26 free fermions in a polyomino of 16 squares

· · · A · ·
· · B C D ·
· · E F G H
I J K L · ·
M N O P · ·

A to P are unit squares. Spinless fermions fill the lowest 26 levels λₙ of the continuum −∇² in their union, which has hard walls. Bound each level and the total energy. Which level is sin πx sin πy?

Bounds are rounded outwards (lower ones down, upper ones up). Gaps and percentages come from the printed bounds.

With area 16, the Li–Yau bound on the sum is 2π×26²/16 ≥ 265.4. Cutting the region into rectangles, and freeing each side that isn't entirely wall, lowers every level. A rectangle's levels are π² times the sum of (half-waves/length)² along x and y:

piece | size | hard on | levels/π²
A | 1×1 | left, right, top | 1 + (1/2)² = 5/4; too high: 1 + (3/2)² = 13/4
BCEF | 2×2 | left | (1/4)² + 0 = 1/16; (1/4)² + (1/2)² = 5/16; (3/4)² + 0 = 9/16; (3/4)² + (1/2)² = 13/16; (1/4)² + 1 = 17/16; (3/4)² + 1 = 25/16; (5/4)² + 0 = 25/16; (5/4)² + (1/2)² = 29/16; too high: (1/4)² + (3/2)² = 37/16
DG | 1×2 | bottom, top | 0 + (1/2)² = 1/4; 0 + 1 = 1; 1 + (1/2)² = 5/4; 1 + 1 = 2; too high: 0 + (3/2)² = 9/4
H | 1×1 | right, bottom, top | (1/2)² + 1 = 5/4; too high: (3/2)² + 1 = 13/4
IJKLMNOP | 4×2 | left, right, bottom | (1/4)² + (1/4)² = 1/8; (1/2)² + (1/4)² = 5/16; (1/4)² + (3/4)² = 5/8; (3/4)² + (1/4)² = 5/8; (1/2)² + (3/4)² = 13/16; 1 + (1/4)² = 17/16; (3/4)² + (3/4)² = 9/8; 1 + (3/4)² = 25/16; (1/4)² + (5/4)² = 13/8; (5/4)² + (1/4)² = 13/8; (1/2)² + (5/4)² = 29/16; (3/4)² + (5/4)² = 17/8; (5/4)² + (3/4)² = 17/8; too high: (3/2)² + (1/4)² = 37/16

Hard partitions raise every level:

piece | size | levels/π²
A, H | 1×1 | 1 + 1 = 2; too high: 1 + 2² = 5
BCDEFG | 3×2 | (1/3)² + (1/2)² = 13/36; (2/3)² + (1/2)² = 25/36; (1/3)² + 1 = 10/9; 1 + (1/2)² = 5/4; (2/3)² + 1 = 13/9; 1 + 1 = 2; (4/3)² + (1/2)² = 73/36; (1/3)² + (3/2)² = 85/36; (2/3)² + (3/2)² = 97/36; (4/3)² + 1 = 25/9; too high: (5/3)² + (1/2)² = 109/36
IJKLMNOP | 4×2 | (1/4)² + (1/2)² = 5/16; (1/2)² + (1/2)² = 1/2; (3/4)² + (1/2)² = 13/16; (1/4)² + 1 = 17/16; (1/2)² + 1 = 5/4; 1 + (1/2)² = 5/4; (3/4)² + 1 = 25/16; (5/4)² + (1/2)² = 29/16; 1 + 1 = 2; (1/4)² + (3/2)² = 37/16; (1/2)² + (3/2)² = 5/2; (3/2)² + (1/2)² = 5/2; (5/4)² + 1 = 41/16; (3/4)² + (3/2)² = 45/16; too high: 1 + (3/2)² = 13/4

Crouzeix–Raviart levels μₙ on triangles of diameter at most h give 1/λₙ ≤ 1/μₙ + (0.1893h)² (Liu). This proves λ₂₉ ≥ 29.2, which lets the Lehmann–Goerisch method turn 28 piecewise polynomial Ritz functions into lower bounds. Level by level, there are four lower bounds and two upper ones:

n | ≥ cut | ≥ enclosing 6×5 box | ≥ Liu | ≥ Lehmann | ≤ Ritz | ≤ partitioned
1 | 0.61 | 0.66 | 2.15 | 2.16361 | 2.16362 | 3.09
2 | 1.23 | 1.49 | 3.06 | 3.07522 | 3.07523 | 3.57
3 | 2.46 | 1.85 | 4.45 | 4.46124 | 4.46125 | 4.94
4 | 3.08 | 2.67 | 5.96 | 5.99288 | 5.99289 | 6.86
5 | 3.08 | 2.86 | 6.91 | 6.96196 | 6.96198 | 8.02
6 | 5.55 | 3.82 | 7.85 | 7.89097 | 7.89098 | 10.49
7 | 6.16 | 4.04 | 9.37 | 9.44359 | 9.44362 | 10.97
8 | 6.16 | 4.64 | 10.12 | 10.20128 | 10.20131 | 12.34
9 | 8.01 | 4.78 | 11.38 | 11.44214 | 11.44216 | 12.34
10 | 8.01 | 5.96 | 11.80 | 11.87473 | 11.87475 | 12.34
11 | 9.86 | 6.02 | 12.64 | 12.72153 | 12.72155 | 14.26
12 | 10.48 | 6.59 | 13.41 | 13.50190 | 13.50192 | 15.43
13 | 10.48 | 7.24 | 14.14 | 14.23213 | 14.23216 | 17.89
14 | 11.10 | 7.41 | 15.32 | 15.44275 | 15.44279 | 19.74
15 | 12.33 | 7.93 | 16.87 | 16.98489 | 16.98492 | 19.74
16 | 12.33 | 8.43 | 17.69 | 17.83409 | 17.83412 | 19.74
17 | 12.33 | 8.78 | 17.72 | 17.86847 | 17.86851 | 19.74
18 | 15.42 | 10.14 | 19.26 | 19.45841 | 19.45847 | 20.02
19 | 15.42 | 10.26 | 19.60 | 19.73920 | 19.73921 | 22.83
20 | 15.42 | 10.40 | 21.38 | 21.60313 | 21.60322 | 23.31
21 | 16.03 | 10.70 | 22.50 | 22.76488 | 22.76504 | 24.68
22 | 16.03 | 10.96 | 23.63 | 23.89435 | 23.89460 | 24.68
23 | 17.88 | 11.44 | 23.76 | 24.02249 | 24.02266 | 25.30
24 | 17.88 | 12.33 | 24.58 | 24.84730 | 24.84764 | 26.60
25 | 19.73 | 13.17 | 25.28 | 25.56702 | 25.56752 | 27.42
26 | 20.97 | 13.42 | 25.58 | 25.85847 | 25.85907 | 27.76

Below, bracketing sums the cut and partitioned columns, and the finer Liu row and the last row sum theirs. The other rows are separate runs. Rows with a polynomial degree use Lehmann–Goerisch and Ritz, on meshes that are plain or graded towards the re-entrant corners. Liu's totals are compared with the last upper bound.

method | size | total ≥ | total ≤ | gap/upper | time
bracketing | 5 and 4 pieces | 278 | 435 | 36% | –
Liu, h = 0.35 | 724 edges | 346.0 | – | 11% | 0.1 s
Liu, h = 0.088 | 12112 edges | 386.4 | – | 0.89% | 3.5 s
degree 2 | 213 functions | no bound, as Ritz value 28 is 29.80 | 404.8 | – | 20 ms
degree 3 | 511 functions | 385.4 | 390.8 | 1.4% | 80 ms
degree 3, graded | 1021 functions | 388.0 | 390.3 | 0.59% | 0.2 s
degree 5, graded | 4391 functions | 389.8486 | 389.8512 | 0.00067% | 0.6 s

The function sin πx sin πy vanishes on every grid line, so 2π² = 19.739… is an exact level. Only the enclosure of λ₁₉ contains it, so it is that level, and simple. It has 16 nodal domains, where Courant's theorem allows 19.